Bounds on the lowest ²Bu and ⁴Ag levels of He₂H₂³⁺ (R × 3R/2 rectangle, R = 1.5 bohr)

Three electrons move in the continuum around fixed nuclei: He(1), H(1), He(2) and H(2) go round a rectangle, whose side He(1)–H(1) is R and whose side H(1)–He(2) is 3R/2, where R = 1.5. In atomic units Ĥ = h₁ + h₂ + h₃ + 1/r₁₂ + 1/r₁₃ + 1/r₂₃, with h = −∇²/2 − 2/r_He(1) − 1/r_H(1) − 2/r_He(2) − 1/r_H(2). Energies omit the nuclear repulsion, 2·2/1.5 + 2·2/2.25 + 1/2.7042 + 4/2.7042 ≈ 6.293. The point group is C2h, with He(1) at (1.35, 0, 0), H(1) at (0.52, 1.25, 0), He(2) at (−1.35, 0, 0) and H(2) at (−0.52, −1.25, 0). In each of the sectors ²Bu (transforming like x) and ⁴Ag (totally symmetric), the levels are E₀ ≤ E₁ ≤ …, with each multiplet counted once. Enclose E₀.

Bounds are rounded outwards (lower ones and ρ down, upper ones up). Percentage gaps come from the printed numbers.

The simplest bound unites the centres. With the hydrogen-like g_A = −∇²/2 − 6/r_A, h = (1/3)g_He(1) + (1/6)g_H(1) + (1/3)g_He(2) + (1/6)g_H(2), so dropping the repulsion and filling each g's shells gives at least −40.5 for doublets (1s² 2s) and −27 for quartets (1s 2s 2p). The states of h below −0.89 are counted by the eigenvalues above 1 of its Birman–Schwinger kernel. Expanding that in 2024 Sturmians, with a bound on the rest, shows that eigenvalue number 28 is at most 0.983, so there are only 27: 9×ag + 9×bu + 5×au + 4×bg. Gaussian orbitals |i⟩ approximate those, and 3×bu + 3×ag + 2×bg more allow for correlation. Bounds on their residuals prove h ≥ Σ eᵢ|i⟩⟨i| − 0.89(1 − P), where P projects on all 35. These are the main ones used below, with their radius about the centre of charge, their mean inverse distance from each kind of centre (which shows where they sit) and their e:

orbital | √⟨r²⟩ | ⟨1/r_He(1)⟩ | ⟨1/r_H(1)⟩ | e
1ag | 1.41 | 1.10 | 0.64 | −4.026
1bu | 1.53 | 1.23 | 0.59 | −3.810
2bu | 1.70 | 0.57 | 0.85 | −2.675
2ag | 1.64 | 0.80 | 0.75 | −2.562
1au | 1.9 | 0.54 | 0.52 | −2.226
1bg | 2.3 | 0.53 | 0.45 | −1.750
3bu | 3.0 | 0.49 | 0.38 | −1.629
4bu | 2.9 | 0.44 | 0.47 | −1.411
5bu | 3.0 | 0.44 | 0.43 | −1.321

Without repulsion a configuration has its bare energy, the sum of its e. Bazley's projection restores part of the repulsion: by Cauchy–Schwarz, 1/r₁₂ is at least the operator that is (Q r₁₂ Q)⁻¹ on a set Q of orbital pairs and 0 elsewhere. One use of it is to split Ĥ into pairs, as half the sum of hᵢ + hⱼ + 2/rᵢⱼ. Each term is then above −7.028 (³Bu) as a triplet and −7.058 (¹Ag) as a singlet. That gives (3/4)(−7.028 − 7.058) ≥ −10.565 for doublets, which have on average 3/2 pairs of each kind, and (3/2)(−7.028) ≥ −10.542 for quartets, whose three pairs are all triplets. With the three projected repulsions kept together, a state with an electron outside P is only known to lie above the other two electrons' bound plus that electron's −0.89. That is a ceiling on the bounds, at −7.491 − 0.89 = −8.381 for doublets and −7.426 − 0.89 = −8.316 for quartets. With all pairs in Q, the sectors with the lowest bounds are:

sector | lowest configuration | bare | configurations | E₀ ≥
²Bu | (1ag)² 1bu | −4.026 − 4.026 − 3.810 = −11.862 | 3752 | −10.049
²Ag | 1ag (1bu)² | −4.026 − 3.810 − 3.810 = −11.646 | 3752 | −9.814
²Au | (1ag)² 1au | −4.026 − 4.026 − 2.226 = −10.278 | 3388 | −8.763
²Bg | 1ag 1bu 1au | −4.026 − 3.810 − 2.226 = −10.062 | 3388 | −8.662
⁴Ag | 1ag 1bu 2bu | −4.026 − 3.810 − 2.675 = −10.511 | 1672 | −9.115
⁴Bu | 1ag 1bu 2ag | −4.026 − 3.810 − 2.562 = −10.398 | 1672 | −8.968
⁴Bg | 1ag 1bu 1au | −4.026 − 3.810 − 2.226 = −10.062 | 1592 | −8.713
⁴Au | 1ag 1bu 1bg | −4.026 − 3.810 − 1.750 = −9.586 | 1609 | −8.335

The next bare energies in ²Bu are (1ag)² 2bu at −10.727, 1ag 1bu 2ag at −10.398 and (1bu)² 2bu at −10.295. The next bare energies in ⁴Ag are 1ag 1bu 3bu at −9.465, 1ag 1bu 4bu at −9.247 and 1ag 1bu 5bu at −9.157. With Q limited to pairs of the lowest orbitals (54 s in all), the ceiling and the first two levels' bounds are:

orbitals | ²Bu ceiling | E₀ ≥ | E₁ ≥ | ⁴Ag ceiling | E₀ ≥ | E₁ ≥
2 | −8.405 | −10.191 | −10.178 | −8.338 | −10.124 | −9.078
3 | −8.403 | −10.173 | −10.011 | −8.338 | −9.209 | −9.078
4 | −8.401 | −10.142 | −9.442 | −8.331 | −9.193 | −9.071
6 | −8.394 | −10.129 | −9.238 | −8.326 | −9.168 | −9.066
9 | −8.390 | −10.108 | −9.196 | −8.322 | −9.150 | −8.844
13 | −8.389 | −10.103 | −9.185 | −8.322 | −9.141 | −8.675
27 | −8.386 | −10.089 | −9.174 | −8.320 | −9.132 | −8.350
31 | −8.382 | −10.069 | −9.162 | −8.318 | −9.121 | −8.343
35 | −8.381 | −10.049 | −9.157 | −8.316 | −9.115 | −8.333

For a normalized ψ of K symmetrized correlated Gaussians, λ = ⟨Ĥ⟩ is an upper bound and r = (Ĥ − λ)ψ is the residual. If λ < ρ ≤ E₁, then (Ĥ − E₀)(Ĥ − ρ) ≥ 0, which gives Temple's E₀ ≥ λ − ‖r‖²/(ρ − λ). Even with half its kinetic energy, h is certified to stay above −6.9. So with T the electrons' kinetic energy and any s > 0, Ĥ + c ≥ (T + s)/2 for c = 20.7 + s/2. Dividing the product by Ĥ + c discounts the residual's short wavelengths, and gives the weighted bound E₀ ≥ λ − μ(ρ + c)/(ρ − λ) for a certified μ ≥ 2⟨r|(T + s)⁻¹|r⟩. Both norms are rounded up far enough to cover the rounding of λ.

²Bu has ρ = −9.157, s = 5 and c = 23.2:

K | λ | ‖r‖² | μ | Temple's bound | weighted bound | seconds
2 | −9.606 | 10.9 | 0.444 | −33.9 | −23.493 | 0.2
4 | −9.818 | 8.81 | 0.189 | −23.2 | −13.834 | 0.4
8 | −9.898 | 6.59 | 0.0921 | −18.80 | −11.644 | 1.1
16 | −9.937 | 5.02 | 0.0397 | −16.38 | −10.652 | 3.0
32 | −9.953 | 2.60 | 0.0141 | −13.22 | −10.202 | 8.2
64 | −9.9591 | 1.65 | 0.00461 | −12.02 | −10.0399 | 32
128 | −9.9610 | 0.897 | 0.00130 | −11.08 | −9.9838 | 100

In the last row ρ − λ = 0.8040, so the weighted bound subtracts 0.00130·14.043/0.8040 ≤ 0.0228.

⁴Ag has ρ = −8.333, s = 5 and c = 23.2:

K | λ | ‖r‖² | μ | Temple's bound | weighted bound | seconds
2 | −8.666 | 8.53 | 0.421 | −34.3 | −27.462 | 0.3
4 | −8.904 | 9.16 | 0.251 | −25.0 | −15.440 | 0.5
8 | −9.007 | 6.84 | 0.109 | −19.2 | −11.412 | 1.1
16 | −9.055 | 4.32 | 0.0412 | −15.04 | −9.904 | 2.9
32 | −9.072 | 2.68 | 0.0157 | −12.70 | −9.388 | 7.7
64 | −9.0795 | 1.67 | 0.00454 | −11.32 | −9.1700 | 26
128 | −9.0814 | 0.820 | 0.00119 | −10.18 | −9.1051 | 93

In the last row ρ − λ = 0.7484, so the weighted bound subtracts 0.00119·14.867/0.7484 ≤ 0.0237.

Here are the lower bounds together. In brackets is each one's gap to the best upper bound, relative to the ionization energy (the ion's ground energy, from a separate trial function, less this level's upper bound: −7.474 + 9.961 = 2.487 for ²Bu) and the mean electron repulsion (1.366 for ⁴Ag).

method | ²Bu | ⁴Ag
united centres | −40.5 (1228%) | −27 (1312%)
bare | −11.862 (76%) | −10.511 (105%)
pairs | −10.565 (24%) | −10.542 (107%)
Bazley, 35 orbitals | −10.049 (3.5%) | −9.115 (2.5%)
Temple | −11.08 (45%) | −10.18 (80%)
weighted | −9.9838 (0.92%) | −9.1051 (1.7%)
E₀ ∈ | [−9.9838, −9.9610] | [−9.1051, −9.0814]

⁴Ag − ²Bu is in [0.8559, 0.9024], and the first row whose bound on ⁴Ag proves that order is "Bazley, 35 orbitals". Adding at least 6.293 for the centres puts ²Bu above −3.691, at least 1.156 above separated ground-state He + He⁺ + H⁺ + H⁺ (at most −(2 − 5/16)² − 2 ≤ −4.847, by a screened 1s² trial function). Adding at least 6.293 for the centres puts ⁴Ag above −2.813, at least 1.687 above separated ground-state He⁺ + He⁺ + H + H⁺ (−2 − 2 − 1/2 = −4.5). The lowest doublet is ²Bu, as the same methods give ²Ag ≥ −9.814, ²Au ≥ −8.763 and ²Bg ≥ −8.662. The lowest quartet is ⁴Ag, as the same methods give ⁴Bu ≥ −8.968, ⁴Bg ≥ −8.713 and ⁴Au ≥ −8.335. The last trial functions have these means, which are not bounds (Σ runs over the electrons or their pairs, and equivalent centres are averaged):

state | kinetic energy | r₁₂ | Σ1/rᵢⱼ | Σ1/r_He(1) | Σ1/r_H(1)
²Bu | 4.826 | 2.22 | 1.754 | 3.204 | 1.863
⁴Ag | 4.948 | 2.47 | 1.366 | 2.847 | 2.003